Heat-bath dynamics of sequences of 4 letters with forbidden neighbours

Each site of an infinite chain holds one of a, b, c, d. There may be no string cc or dd. A configuration's weight has a factor 2 for each b and 2 for each c. At rate 1 each site is redrawn given all the others. Bound the generator's gap Δ in equilibrium.

All bounds are rounded outwards (lower ones down, upper ones up). The percentage width comes from the printed bounds, as does the percentage after “at least”, which is rounded down.

Minus the generator is H = Σhᵢ, with projectors hᵢ = 1 − (conditional average over site i). In each context, with a dot for that site, the odds of a:b:c:d are
1:2:2:1 in a·a a·b b·a b·b
1:2:0:1 in a·c b·c c·a c·b c·c
1:2:2:0 in a·d b·d d·a d·b d·d
1:2:0:0 in c·d d·c
The moves connect all fillings of 2 or more sites, so only constants are invariant.

Path coupling gives Δ ≥ κ if a one-site difference between two copies always heals faster, by κ, than it spreads. The same update rule extends to forbidden configurations, so the copies may pass through those. The difference heals at rate 1, and spreads at the total variation by which it shifts a neighbour's law. When the site beyond is a, b, c, d, that is:
difference | either side | worst total
a/b | 0, 0, 0, 0 | 0
a/c | 1/3, 1/3, 0, 2/5 | 4/5
a/d | 1/6, 1/6, 1/4, 0 | 1/2
b/c | 1/3, 1/3, 0, 2/5 | 4/5
b/d | 1/6, 1/6, 1/4, 0 | 1/2
c/d | 2/5, 2/5, 1/4, 2/5 | 4/5
So κ = 1 − 4/5 = 1/5.

H² is H plus anticommutators, and only nearby ones can be negative. They obey {hᵢ,hⱼ} ≥ −c(hᵢ + hⱼ), with c the largest canonical correlation below 1 between the two sites, given the rest. The leading cases, one for each nonzero value:
context | joint weights | c²
a··a | [[1,2,2,1], [2,4,4,2], [2,4,0,2], [1,2,2,0]] | 400x² − 60x + 1 = 0, x = (3 + √5)/40
a··c | [[1,2,0,1], [2,4,0,2], [2,4,0,2], [1,2,0,0]] | 1/24
a··d | [[1,2,2,0], [2,4,4,0], [2,4,0,0], [1,2,2,0]] | 2/15
c··c | [[1,2,0,1], [2,4,0,2], [0,0,0,0], [1,2,0,0]] | 1/16
d··d | [[1,2,2,0], [2,4,4,0], [2,4,0,0], [0,0,0,0]] | 4/25
So c ≤ 2/5: H² ≥ (1 − 2c)H gives Δ ≥ 1/5.

The transfer matrix on a, b, c, d is [[1,2,2,1], [1,2,2,1], [1,2,0,1], [1,2,2,0]]. From x(x³ − 3x² − 11x − 6) = 0 its top eigenvalue is 5.293, with left vector (1, 2, 1.451, 0.8411) and right (1, 1, 0.7257, 0.8411). Unrounded, these give P(aa) = 0.03969, P(ab) = 0.07937, P(ac) = 0.05761, P(ad) = 0.03338, P(ba) = 0.07937, P(bb) = 0.15875, P(bc) = 0.11521, P(bd) = 0.06676, P(ca) = 0.05761, P(cb) = 0.11521, P(cd) = 0.04845, P(da) = 0.03338, P(db) = 0.06676, P(dc) = 0.04845.

Upper bounds. A test function Σₓe^(ikx)uₓ gives Δ ≤ f/S, its Dirichlet form over its variance, per site. Below, [w] is 1 where the string w occurs and 0 elsewhere. For u = [c] at k = π, f sums probability × rate × |change|² over one direction of each move that contributes: a(c→a)a 0.0150 × 1/6 × 1; a(c→a)b 0.0300 × 1/6 × 1; a(c→a)d 0.0126 × 1/5 × 1; a(c→b)a 0.0150 × 1/3 × 1; a(c→b)b 0.0300 × 1/3 × 1; a(c→b)d 0.0126 × 2/5 × 1; a(d→c)a 0.00750 × 1/3 × 1; a(d→c)b 0.0150 × 1/3 × 1; b(c→a)a 0.0300 × 1/6 × 1; b(c→a)b 0.0600 × 1/6 × 1; b(c→a)d 0.0252 × 1/5 × 1; b(c→b)a 0.0300 × 1/3 × 1; b(c→b)b 0.0600 × 1/3 × 1; b(c→b)d 0.0252 × 2/5 × 1; b(d→c)a 0.0150 × 1/3 × 1; b(d→c)b 0.0300 × 1/3 × 1; d(c→a) 0.0485 × 1/5 × 1; d(c→b) 0.0485 × 2/5 × 1. S is the Fourier sum of the covariances at all distances, and both come from unrounded values. The best few distinct bounds from each length of string, with k the best multiple of π/2 or π/3 for each u:
u | mean | covariance at distance 0, 1, … | k | S | f | Δ ≤
[c] | 0.221 | 0.172, −0.0490, 0.0142 | π | 0.311 | 0.142 | 0.457
[a] − [c] | −0.0112 | 0.431, −0.0757, 0.0210 | π | 0.6415 | 0.3851 | 0.601
[b] − [c] | 0.199 | 0.602, −0.111, 0.0295 | π | 0.9065 | 0.5358 | 0.592
[c] − [d] | 0.0727 | 0.365, −0.102, 0.0295 | π | 0.653 | 0.304 | 0.466
[bc] | 0.115 | 0.102, −0.0133, 0.00318 | π | 0.1372 | 0.1297 | 0.946
[cd] | 0.0485 | 0.0461, −0.00235, 0.00111 | π | 0.0541 | 0.0654 | 1.21
Optimizing u on 2, 3, 4, 5 sites (10, 36, 128, 456 parameters, 1 s) gives Δ ≤ 0.442, 0.434, 0.434, 0.434 at k = π.

Lower bounds. Let εₘ be the least nonzero level of m consecutive terms with the worst fixed boundary. Terms more than 1 apart commute, so their products are ≥ 0, and ‖h‖ ≤ 1. Squaring the block and adding its translates, as Knabe did, then gives Δ ≥ (mεₘ − 1)/(m − 1). Gosset and Mozgunov's weights j(m + 1 − j) on the terms give (25/21)(ε₄ − 1/5) at m = 4. A semidefinite program also finds a γ for which H² − γH splits into positive m-term pieces and positive distant products, so Δ ≥ γ.
m | largest matrix | εₘ ≥ | that boundary | Knabe | Gosset–Mozgunov | unknowns in the program | γ | seconds
2 | 14 | 3/5 | d…d | 1/5 | 1/5 | 56 | 0.268 | 0.1
3 | 50 | 0.5503 | a…a | 0.325 | 0.347 | 932 | 0.420 | 0.7
4 | 178 | 0.5115 | a…a | 0.348 | 0.370 | – | not run | 0.1

So 0.420 ≤ Δ ≤ 0.434, a width of 3.2% of the upper bound. The level ε₄ exceeds Δ by at least 17%.